Bottom of the lowest band, from local energies, in an oblique lattice with plane group p2

A particle in the infinite continuum has H = −∇² + V, where

V = −0.4 C₁ + 0.5 C₂
C₁ = cos x
C₂ = cos(x − y)

The coordinates are the phases bᵢ·r of the cell's reciprocal basis, so ∇² = ∂x² + 0.5∂x∂y + 1.5∂y², with energies in units of ħ²b₁²/2m. Reciprocal vectors G = (h, j) have integer entries, and |G|² = h² + 0.5hj + 1.5j². Bound the least energy E₀, which is measured from V's mean.

Bounds are rounded outwards (lower ones down, upper ones up). Percentages come from the printed numbers.

Term by term, V ≥ v = −(0.4×1 + 0.5×1) = −0.9. To improve on E₀ ≥ −0.9, write H = (∇ + ∇S)†·(∇ + ∇S) + ε, with S real and periodic. Here ε = V + ∇²S − |∇S|² is the local energy of exp(−S). The first term is nonnegative and annihilates exp(−S), so min ε ≤ E₀ ≤ max ε (Barta).

Build S from C₁ and C₂. Each symmetrized wave C below has −∇²C = tC, so its coefficient in ∇Cᵢ·∇Cⱼ is that in CᵢCⱼ times (tᵢ + tⱼ − t)/2.

wave | t | size at most
C₁ | 1 | 1
C₂ | 2 | 1
C₃ = cos y | 1.5 | 1
C₄ = cos 2x | 4 | 1
C₅ = cos(2x − y) | 4.5 | 1
C₆ = cos(2x − 2y) | 8 | 1

C₁² = 1/2 + (1/2) C₄, so |∇C₁|² = 1/2 − (1/2) C₄
C₁C₂ = (1/2) C₃ + (1/2) C₅, so ∇C₁·∇C₂ = (3/8) C₃ − (3/8) C₅
C₂² = 1/2 + (1/2) C₆, so |∇C₂|² = 1 − C₆

For S = s₁C₁ + s₂C₂, ε has mean −0.5 s₁² − s₂², and its terms include C₁ times −0.4 − s₁ and C₂ times 0.5 − 2 s₂.

The coefficients −0.4 and 0.25 would make ∇²S cancel V. Tuned for a term-by-term estimate, S = −0.31 C₁ + 0.25 C₂ gives
ε = −0.11055 − 0.09 C₁ + 0.058125 C₃ + 0.04805 C₄ − 0.058125 C₅ + 0.0625 C₆.
The waves add up to at most 0.3168 in size, so E₀ ≥ −0.428.

Tuned for the true minimum, S = −0.27 C₁ + 0.2 C₂ gives
ε = −0.07645 − 0.13 C₁ + 0.1 C₂ + 0.0405 C₃ + 0.03645 C₄ − 0.0405 C₅ + 0.04 C₆.
Subdivision proves −0.292 ≤ ε ≤ 0.24 everywhere.

Since min ε is concave in S, it can be maximized numerically, and then proved by subdivision. The listed waves join S in order of their terms' sizes in the last ε above. The shortfall is measured from the upper end of −0.1378219 ≤ E₀ ≤ −0.1378218, which Ritz's method and a Schur complement give in 470 fully symmetric functions (the ground state is positive, so it has that symmetry).

waves in S | rounded coefficients of C₁, C₂ | E₀ ≥ | relative shortfall | time
C₁ and C₂ | −0.27, 0.20 | −0.292 | 112% | 24 ms
+ C₃, C₅ | −0.31, 0.21 | −0.225 | 63% | 23 ms
+ C₄, C₆ | −0.36, 0.23 | −0.167 | 21% | 27 ms
+ 6 more from the previous row's ε | −0.38, 0.24 | −0.1443 | 4.7% | 68 ms
+ 12 more from the previous row's ε | −0.39, 0.24 | −0.1390 | 0.85% | 0.1 s
+ 24 more from the previous row's ε | −0.39, 0.24 | −0.137858 | 0.026% | 0.4 s

Add one wave to C₁ and C₂ and optimize again. C₃ with a rounded coefficient of 0.050 gives E₀ ≥ −0.226 (removing 43% of the shortfall), C₄ with 0.018 gives −0.252 (26%), C₅ with −0.020 gives −0.228 (42%) and C₆ with 0.0088 gives −0.243 (32%).

Second-order perturbation theory gives −0.4²×(1/2)/1 − 0.5²×(1/2)/2 ≈ −0.1425, which is provably too low, by about 3.4% of |E₀|.